Is there a complete gap above band 1 of a rectangular lattice with plane group p2mm?

An atom in the infinite continuum has H = −∇² + V with

V = 0.6 cos y + 0.8 cos x cos y.

The coordinates are the phases bᵢ·r of the cell's reciprocal basis, so ∇² = ∂x² + 0.75∂y², with energies in units of ħ²b₁²/2m. Reciprocal vectors G = (h, j) have integer entries, and |G|² = h² + 0.75j². Bound Δ = min E₂(k) − max E₁(k), over the whole Brillouin zone of the primitive cell.

Bounds are rounded outwards (lower ones down, upper ones up), and squared distances are rounded up. Percentages and bounds on Δ come from the printed numbers, unless marked “before rounding” or “by slope”.

Term by term, V ≥ v = −(0.6×1 + 0.8×1) = −1.4. Treated as separate oscillators (uncertified), the wells give Δ ≈ 0.75.

well at (in units of π) | per primitive cell | V | curvatures κ | quanta √(2κ) | lowest level
(0, 1) | 1 | −1.40 | 0.800, 1.05 | 1.26, 1.45 | −0.05
(1, 0) | 1 | −0.20 | 0.150, 0.800 | 0.548, 1.26 | 0.70

Symmetry and time reversal leave 1/4 of the zone, a quadrilateral with corners Γ = (0, 0), Y = (0, 1/2), X = (1/2, 0) and S = (1/2, 1/2), where |k|² ≤ 7/16. Plane waves up to a cutoff give upper bounds. On the rest H(k) ≥ d(G) = (|G| − |k|max)² − 1.4. If every d exceeds 0.7, subtracting Σ V|G⟩⟨G|V/(d − 0.7) over them (Schur) gives a lower matrix, whose levels below 0.7 are lower bounds at every k. Where a coarse search puts the edges, the two matrices give:

G² up to | waves | least d | E₁ at S | E₂ at X
3 | 11 | (√4 − 0.661)² − 1.4 ≈ 0.4 | ≤ −0.170, no lower bound | ≤ 0.209, no lower bound
6.75 | 23 | (√7 − 0.661)² − 1.4 ≈ 2.5 | [−0.2272, −0.2172] | [0.1893, 0.1912]
13 | 51 | (√15.75 − 0.661)² − 1.4 ≈ 9.5 | [−0.221642, −0.221635] | [0.190482, 0.190484]

With 51 waves, the symmetry points and corners show that Δ ≤ 0.191 + 0.222 = 0.413:

k | levels for V = 0 | E₁ | E₂
Γ | 0, 3/4 (×2) | [−0.326, −0.325] | [0.571, 0.572]
Y | 3/16 (×2) | [−0.303, −0.302] | [0.349, 0.350]
X | 1/4 (×2) | [−0.234, −0.233] | [0.190, 0.191]
S | 7/16 (×4) | [−0.222, −0.221] | [0.290, 0.291]

In between, use that H(k) − |k|² is affine in k. Cut the domain into six cells and freeze the lowest state of each centre. Its energy is at least E₁ and convex in k, so the corners prove E₁ ≤ −0.156:

corners | top Ritz value there
Γ, Y, (1/4, 1/4) | −0.282, −0.247, −0.264
Γ, (1/4, 0), (1/4, 1/4) | −0.310, −0.279, −0.255
(1/4, 0), X, (1/4, 1/4) | −0.275, −0.183, −0.253
(1/4, 1/4), Y, (1/4, 1/2) | −0.249, −0.283, −0.256
(1/4, 1/4), (1/4, 1/2), S | −0.245, −0.254, −0.170
(1/4, 1/4), X, S | −0.237, −0.176, −0.156

For E₂, cut the domain afresh, and in each cell add to the lower matrix a large multiple of the projector on the centre's lowest state. That has rank one, so the least eigenvalue μ is still at most E₂. For any point c, μ − |k − c|² is concave in k, so its least value at the corners bounds the whole cell. With rounded entries this gives E₂ ≥ 0.166:

corners | μ there | c | squared distance to c | least difference
Γ, Y, S | 0.553, 0.329, 0.183 | (0.4, 0.5) | 0.348, 0.160, 0.010 | 0.169
Γ, (1/4, 0), (1/4, 1/4) | 0.571, 0.344, 0.357 | (0.25, 0.09) | 0.069, 0.007, 0.020 | 0.337
(1/4, 0), (3/8, 0), (3/8, 1/8) | 0.340, 0.232, 0.241 | (0.38, 0.01) | 0.017, 0.001, 0.010 | 0.231
(1/4, 0), (3/8, 1/8), (1/4, 1/4) | 0.344, 0.237, 0.367 | (3/8, 1/8) | 0.028, 0, 0.028 | 0.237
(1/4, 1/4), X, S | 0.337, 0.178, 0.275 | (0.5, 0.12) | 0.076, 0.011, 0.109 | 0.166
(3/8, 0), X, (3/8, 1/8) | 0.232, 0.176, 0.241 | X | 0.016, 0, 0.028 | 0.176

Conversely, E₁ ≥ −0.221642 at S and E₂ ≤ 0.190484 at X, so Δ ≤ 0.412126. The slack is the distance to that, as a share of its size. Now bisect the worst cell repeatedly, each half keeping its parent's bound if that is better. Here the corner values and distances aren't rounded. For comparison, the last column uses only that √(E + 1.4) has slope at most 1 in k, with at least as many cells.

cells | max E₁ ≤ | min E₂ ≥ | Δ ≥ | slack | time | Δ ≥, by slope
2 + 2 | −0.084 | 0.136 | 0.220 | 47% | 7 ms | −1.179
6 + 6 | −0.156 | 0.167 | 0.323 | 22% | 30 ms | −0.554
24 + 24 | −0.2175 | 0.1904 | 0.4079 | 1.0% | 0.1 s | 0.021
100 + 24 | −0.221634 | 0.190422 | 0.412056 | 0.017% | 0.3 s | 0.264

So 0.412056 ≤ Δ ≤ 0.412126, and the gap is complete. Before rounding, the cutoff's uncertainty in the two levels behind the upper bound makes up 11% of this interval. Discarding the cells whose bounds rule them out puts the maximum within 0.011 of S and the minimum within 0.021 of X, up to symmetry, so the gap is indirect. The oscillator estimate is about 1.8 times the gap.

The same proof at other depths gives:

V scaled by | max E₁ | min E₂ | Δ
0.25 | [0.300, 0.301] | [0.246, 0.247] | [−0.055, −0.053]
0.5 | [0.143, 0.144] | [0.235, 0.236] | [0.091, 0.093]
0.75 | [−0.032, −0.030] | [0.217, 0.218] | [0.247, 0.250]
1 | [−0.221642, −0.221634] | [0.190422, 0.190484] | [0.412056, 0.412126]

The gap opens between 0.25 and 0.5 times this depth.